Enclosing the natural occupation numbers of HPCl⁺

HPCl⁺ lies in the yz plane, with z pointing from P to Cl and H on the +y side. It has P–H = 1.44 Å, P–Cl = 1.96 Å and ∠HPCl = 97°. Ĥ is the Coulomb Hamiltonian of 12 electrons (20 more are frozen) in 9 orbitals: 9a′² 10a′² 11a′² 12a′² 3a″² 13a′² of Hartree–Fock (RHF) in cc-pVDZ, and the 3 virtual combinations closest to the STO-3G space. Its rounded integrals define a finite-basis problem, not the continuum one. Energies are in mEh, with totals counted from E(RHF) = −800.489 Eh. The Fock levels are 9a′ −1416 (80% on Cl), 10a′ −1083 (58% on P), 11a′ −846 (46% on Cl), 12a′ −779 (65% on Cl), 3a″ −756 (87% on Cl), 13a′ −682 (46% on Cl), 4a″ −238 (87% on P), 14a′ −12 (65% on P) and 15a′ 123. Percentages are uncertified weights of orbitals on atoms and, below, of vectors in excitations i → a of the RHF determinant (only the largest are listed).

ψ is the lowest of 1316 ¹A′ states (in Cs), and n₁ ≥ … ≥ n₉ are the eigenvalues of its spin-summed one-electron density matrix. Given sharp floors L under its energy and β under the next level, bound them from the energies E and occupations of trial states φ: configuration interaction truncated by excitation rank. Bounds are rounded outwards. Widths are taken from the printed bounds; other table entries, intermediate steps and diagnostics use unrounded values.

As an exception, sums of occupations come from their rounded bounds. The margin (±) from Weyl's inequality is rounded up.

The second ¹A′ level (79% 3a″ → 4a″), rounded down, is β = 177. A verified Cholesky factorization of Ĥ − β plus a rank-one term proves that only ψ lies below it (this step needs the whole matrix, and is not timed below). A converged Temple bound gives L ≈ −59.464. By Eckart, the angle between φ and ψ has sin²θ ≤ (E − L)/(β − L). Half of any orbital's occupation is a probability, sin²α, and no measurement separates two states by more than their angle, so α moves by at most θ. By min–max this holds for each n_k.

CISD lies 3.6695 above L, so θ ≤ arcsin √(3.6695/236.464) ≈ 0.1249. Its n₇ = 0.0446 has α = 0.1499, so ψ's lies between 2 sin²(0.1499 − θ) and 2 sin²(0.1499 + θ), in [0.001, 0.148]. Its n₆ = 1.9652 has α = 1.4385, so ψ's lies between 2 sin²(1.4385 − θ) and 2 sin²(1.4385 + θ), in [1.870, 2]. Weyl's inequality with the trace distance gives only n₇ = 0.0446 ± 0.250, which does not even prove it positive. The last column divides by the uncertified true n₇ = 0.0567.
φ | dimension | ms to find φ | E − L | θ ≤ | true θ (uncertified) | n₆ of φ | of ψ | n₇ of φ | of ψ | width/n₇
RHF | 1 | <0.1 | 59.5 | 0.526 | 0.26 | 2 | [1.497, 2] | 0 | [0, 0.503] | 8.9
CISD | 106 | 2 | 3.67 | 0.125 | 0.051 | 1.9652 | [1.870, 2] | 0.0446 | [0.001, 0.148] | 2.6
CISDT | 396 | 16 | 1.62 | 0.0830 | 0.029 | 1.9634 | [1.905, 1.995] | 0.0521 | [0.012, 0.118] | 1.9
CISDTQ | 891 | 280 | 0.0652 | 0.0167 | 0.0049 | 1.9598 | [1.949, 1.969] | 0.0564 | [0.045, 0.068] | 0.41
CISDTQ5 | 1216 | 810 | 0.00811 | 0.00586 | 0.0016 | 1.9597 | [1.9563, 1.9630] | 0.0567 | [0.0528, 0.0607] | 0.14

With CISDTQ5's θ ≤ 0.00586:
occupation | φ's natural orbital | in φ | α | in ψ
n₁ | 85% 9a′ | 1.9993 | 1.5523 | [1.99881, 1.99969]
n₂ | 50% 12a′ | 1.9987 | 1.5455 | [1.9980, 1.9993]
n₃ | 80% 10a′ | 1.9814 | 1.4741 | [1.9790, 1.9836]
n₄ | 78% 11a′ | 1.9727 | 1.4536 | [1.9698, 1.9754]
n₅ | 100% 3a″ | 1.9696 | 1.4472 | [1.9666, 1.9725]
n₆ | 53% 13a′ | 1.9597 | 1.4283 | [1.9563, 1.9630]
n₇ | 100% 4a″ | 0.0567 | 0.1691 | [0.0528, 0.0607]
n₈ | 100% 14a′ | 0.0340 | 0.1308 | [0.0310, 0.0372]
n₉ | 100% 15a′ | 0.0279 | 0.1185 | [0.0252, 0.0308]

The weak occupations, from n₇ on, add up to [0.109, 0.129], while 12 less the others gives [0.106, 0.132]. Between 0.02 and 1.98, a common rule for choosing active orbitals, lie n₄ to n₉, and n₃ remains undecided. Lowering L by 0.1 would widen n₇ to [0.043, 0.072], by 1 to [0.021, 0.108] and by 10 to [0, 0.265].

Varying P–H, with new orbitals, CISDTQ5 gives:
P–H | E − L | β − L | θ ≤ | n₆ of φ | of ψ | n₇ of φ | of ψ
1.30 Å | 0.00599 | 237 | 0.00503 | 1.9601 (13a′) | [1.9571, 1.9629] | 0.0572 (4a″) | [0.0539, 0.0607]
1.44 Å | 0.00811 | 236 | 0.00586 | 1.9597 (13a′) | [1.9563, 1.9630] | 0.0567 (4a″) | [0.0528, 0.0607]
1.70 Å | 0.0140 | 237 | 0.00771 | 1.9459 (13a′) | [1.940, 1.951] | 0.0562 (4a″) | [0.051, 0.062]
1.90 Å | 0.0209 | 235 | 0.00942 | 1.9154 (13a′) | [1.907, 1.923] | 0.0870 (14a′) | [0.079, 0.095]
2.30 Å | 0.0408 | 231 | 0.0133 | 1.8147 (13a′) | [1.798, 1.830] | 0.1904 (14a′) | [0.175, 0.207]